A four-state model of the dipole moment μ_z of cis-HNPH, bounded by hand

HNPH is a chain H–N–P–H′ with dihedral angle τ (0° is cis), with z pointing from N to P and H in the yz plane on the +y side. It has N–H = 1.03 Å, N–P = 1.58 Å, P–H′ = 1.47 Å, ∠HNP = 117°, ∠H′PN = 106° and τ = 0°. Take the Coulomb Hamiltonian Ĥ of 8 electrons (16 more are frozen) in 8 orbitals: 8a′² 9a′² 2a″² 10a′² of Hartree–Fock (RHF) in cc-pVDZ, and the span of their 4 most occupied MP2 natural virtuals. A is the dipole moment μ_z, Σqz over all charges q, about the centre of nuclear charge (in D).

Keep only the RHF determinant Φ and the normalized parts 2a″² → 3a″² of ĤΦ, 2a″ → 3a″ of AΦ and 9a′ 2a″ → 3a″ 12a′ of ĤΦ. In that order, rounding defines a finite model. With rows separated by semicolons, the energy above Φ's, in 0.01 Eh, is
H = [0, 14, 0, 14; 14, 59, −1, 13; 0, −1, 41, 0; 14, 13, 0, 109],
and A = 0.903 + 0.1B, with
B = [0, 0, 47, 0; 0, −34, 47, 0; 47, 47, −17, 31; 0, 0, 31, −33].
Enclose ⟨B⟩ in the lowest eigenvector ψ of H, whose eigenvalue is E₀. Bounds are rounded outwards.

The bounds on s² and 2sΔ, and the second proof's energy U, are rounded up before they are used. Widths and the percentage come from the printed numbers.

Without its first row and column, H has Gershgorin discs that start at 59 − 1 − 13 = 45, 41 − 1 = 40 and 109 − 13 = 96. By interlacing, its second eigenvalue is at least β = 40. The discs of B give −142 ≤ B ≤ 108. A trial vector with mean energy U and variance σ² is within an angle of ψ whose sine s obeys s² ≤ σ²/(σ² + (β − U)²). If B has mean b and variance Δ² in it, splitting ψ along and across it gives b − 2sΔ − s²(b + 142) ≤ ⟨B⟩ ≤ b + 2sΔ + s²(108 − b).

Φ itself has U = b = 0, σ² = 14² + 14² = 392 and Δ² = 47² = 2209. So s² ≤ 392/(392 + 40²) ≈ 0.197, 2sΔ ≤ 41.8, and ⟨B⟩ lies in [−70, 64].

First-order perturbation theory gives (1, −14/59, 0/41, −14/109), and 20 times that rounds to v = (20, −5, 0, −3). Then v·v = 434, Hv = (−112, −54, 5, −112) and Bv = (0, 170, 612, 99), so U = −1634/434 ≈ −3.7650, σ² = 28029/434 − U² ≈ 50.408, b = −1147/434 ≈ −2.643 and Δ² = 413245/434 − b² ≈ 945.2. So s² ≤ 50.408/(50.408 + 43.765²) ≈ 0.0257, 2sΔ ≤ 9.86, and ⟨B⟩ lies in [−17, 11].

Correcting each entry but the first by its residual over H_ii − U gives (20, −5 + 72.8/62.8, −5/44.8, −3 + 123.3/112.8), and 5 times that rounds to v = (100, −19, −1, −10). Then v·v = 10462, Hv = (−406, 150, −22, 63) and Bv = (−47, 599, 3514, 299), so U = −44058/10462 ≈ −4.211241, σ² = 191789/10462 − U² ≈ 0.59742, b = −22585/10462 ≈ −2.159 and Δ² = 12798607/10462 − b² ≈ 1219. So s² ≤ 0.59742/(0.59742 + 44.211²) ≈ 0.000306, 2sΔ ≤ 1.23, and ⟨B⟩ lies in [−3.5, −0.8].

A second proof needs no gap. If H + λB − L is positive, its mean in ψ gives λ⟨B⟩ ≥ L − E₀ ≥ L − U, with U = −4.2112 from the last v. Each L is just under the lowest eigenvalue of H + λB, found numerically, at the best of 12 round λ of each sign. For λ = 0.02 and L = −4.2687 that matrix is [4.2687, 14, 0.94, 14; 14, 62.5887, −0.06, 13; 0.94, −0.06, 44.9287, 0.62; 14, 13, 0.62, 112.6087]. Eliminating from the last row up, exactly but shown rounded, leaves [2.52816, 12.38378, 0.86292; 12.38378, 61.08793, −0.13158; 0.86292, −0.13158, 44.92529], then [2.51158, 12.38631; 12.38631, 61.08754], and finally 2.51158 − 12.38631²/61.08754 ≈ 0.0001. All pivots are positive, so ⟨B⟩ ≥ (−4.2687 + 4.2112)/0.02 = −2.875.

For λ = −0.02 and L = −4.1921 that matrix is [4.1921, 14, −0.94, 14; 14, 63.8721, −1.94, 13; −0.94, −1.94, 45.5321, −0.62; 14, 13, −0.62, 113.8521]. Eliminating from the last row up, exactly but shown rounded, leaves [2.47057, 12.40143, −0.86376; 12.40143, 62.38772, −1.86921; −0.86376, −1.86921, 45.52872], then [2.45418, 12.36597; 12.36597, 62.31098], and finally 2.45418 − 12.36597²/62.31098 ≈ 8×10⁻⁵. All pivots are positive, so ⟨B⟩ ≤ (−4.1921 + 4.2112)/(−0.02) = −0.955.

The second proof's interval is 1.4 times narrower than the first proof's best. Together they put ⟨B⟩ in [−2.875, −0.955], and this model's ⟨A⟩ in [0.6155, 0.8075] D. Diagonalization (uncertified) gives E₀ = −4.2200, a second eigenvalue of 40.9 against β = 40, and ⟨B⟩ = −1.915, of whose size the width is 100%. With all ¹A′ states of these orbitals, ⟨A⟩ would be 0.72; the bounds cover neither the truncation nor the rounding.